Thermal correlation of the spin-½ XXZ model on the chain of linked squares at T = 8

The infinite chain of linked squares has sites A, B, C and D in each cell (x). With a bare letter meaning cell 0, the bonds of type 1 are the translates of A–B, A–C, B–D and C–D; those of type 2 are the translates of A–D(−1). Each site has Pauli matrices X, Y, Z, and H is the sum of −XᵢXⱼ − YᵢYⱼ + 2 ZᵢZⱼ over bonds of type 1 and −2 XᵢXⱼ − 2 YᵢYⱼ + 4 ZᵢZⱼ over bonds of type 2. Bound ⟨Z₁Z₂⟩, where spin 1 is on A and spin 2 is on D(−1), in any equilibrium state at temperature T = 8 that has all of H's symmetries.

Bounds are rounded outwards (lower ones down, upper ones up), unless marked "about". Gaps come from the printed numbers.

In equilibrium no local operator a can lower the free energy, which gives the energy–entropy balance ⟨a†[H,a]⟩/T ≥ ⟨a†a⟩ ln(⟨a†a⟩/⟨aa†⟩). The right side is convex, and so at least its tangent (1 + t)⟨a†a⟩ − c⟨aa†⟩ whenever c ≥ eᵗ.

Number the nearby sites 3 = B, 4 = C, 5 = B(−1), 6 = C(−1). Then [H, X₁] = 2iZ₁Y₃ + 4iY₁Z₃ + 2iZ₁Y₄ + 4iY₁Z₄ + 4iZ₁Y₂ + 8iY₁Z₂ and [H, Z₁] = 2iY₁X₃ − 2iX₁Y₃ + 2iY₁X₄ − 2iX₁Y₄ + 4iY₁X₂ − 4iX₁Y₂, and so on. Symmetry, with complex conjugation, reduces the averages needed below to m₁ = ⟨Z₁Z₂⟩, m₂ = ⟨X₁X₂⟩, m₃ = ⟨X₁X₃⟩, m₄ = ⟨Z₁Z₃⟩, m₅ = ⟨X₂X₃⟩ and m₆ = ⟨Z₂Z₃⟩. Each inequality is scaled to whole numbers.

For a lower bound:
a = X₂ + X₁ + iY₁Z₂ + iZ₁Y₂ has ⟨a†a⟩ = 4 − 4m₁ + 8m₂, ⟨aa†⟩ = 4 + 4m₁ and ⟨a†[H,a]⟩ = 48 − 48m₁ + 96m₂ + 32m₃ − 32m₄ + 32m₅ + 32m₆, and with t = 2, c = 15/2 gives 6 + 9m₁ − 3m₂ + m₃ − m₄ + m₅ + m₆ ≥ 0.
a = X₂ − X₁ − iY₁Z₂ + iZ₁Y₂ has ⟨a†a⟩ = 4 − 4m₁ − 8m₂, ⟨aa†⟩ = 4 + 4m₁ and ⟨a†[H,a]⟩ = 16 − 16m₁ − 32m₂ + 32m₃ − 32m₄ − 32m₅ + 32m₆, and with t = 2, c = 15/2 gives 5 + 10m₁ + 5m₂ + m₃ − m₄ − m₅ + m₆ ≥ 0.
The positive operator (1 − X₂X₃)(1 − Y₂Y₃) gives 1 − 2m₅ − m₆ ≥ 0.
The positive operator (1 + X₂X₃)(1 − X₁X₃) gives 1 − m₂ − m₃ + m₅ ≥ 0.
Added with weights 1, 1, 1, 2, these make 14 + 19m₁ − 2m₄ + m₆ ≥ 0. As no m exceeds 1 in size, m₁ ≥ −17/19, about −0.895.

For an upper bound:
a = X₂ + X₁ − iY₁Z₂ − iZ₁Y₂ has ⟨a†a⟩ = 4 + 4m₁, ⟨aa†⟩ = 4 − 4m₁ + 8m₂ and ⟨a†[H,a]⟩ = −48 − 48m₁ + 32m₃ − 32m₄ − 32m₆, and with t = 1/4, c = 9/7 gives −41 − 113m₁ + 72m₂ + 28m₃ − 28m₄ − 28m₆ ≥ 0.
a = X₂ − X₁ + iY₁Z₂ − iZ₁Y₂ has ⟨a†a⟩ = 4 + 4m₁, ⟨aa†⟩ = 4 − 4m₁ − 8m₂ and ⟨a†[H,a]⟩ = −16 − 16m₁ + 32m₃ − 32m₄ − 32m₆, and with t = 3/2, c = 9/2 gives 3 − 15m₁ − 18m₂ + 2m₃ − 2m₄ − 2m₆ ≥ 0.
The positive operator (1 + Z₂Z₃)(1 + Z₁Z₃) gives 1 + m₁ + m₄ + m₆ ≥ 0.
Added with weights 1, 4, 34, these make 5 − 139m₁ + 36m₃ − 2m₄ − 2m₆ ≥ 0. As no m exceeds 1 in size, m₁ ≤ 45/139, about 0.324.

Imposing this for every a on k connected sites, at 12 equally spaced t up to ±1.375, with stationarity and positive density matrices on k + 1 sites, is a semidefinite program. Gaps are relative to the size of a 14-site cluster's uncertified −0.48.
k | shapes of k sites | unknown averages | m₁ ≥ | m₁ ≤ | gap | time
1 | 2 | 4 | −1.000 | 1.000 | 417% | 0.2 s
2 | 2 | 10 | −0.816 | −0.005 | 169% | 0.2 s
3 | 3 | 60 | −0.709 | −0.207 | 105% | 2 s

At k = 3, the range is [−1.000, 1.000] without the balance inequalities, [−0.986, −0.103] with only the negative t, [−0.710, −0.178] with only the positive t, and [−0.781, −0.204] with four t up to ±1.125. Leaving out stationarity gives [−0.711, −0.204]. At other temperatures, with the t spaced to suit, it is [−0.141, −0.113] at T = 32, [−0.319, −0.186] at T = 16, [−0.980, −0.103] at T = 4 and [−0.983, −0.050] at T = 2.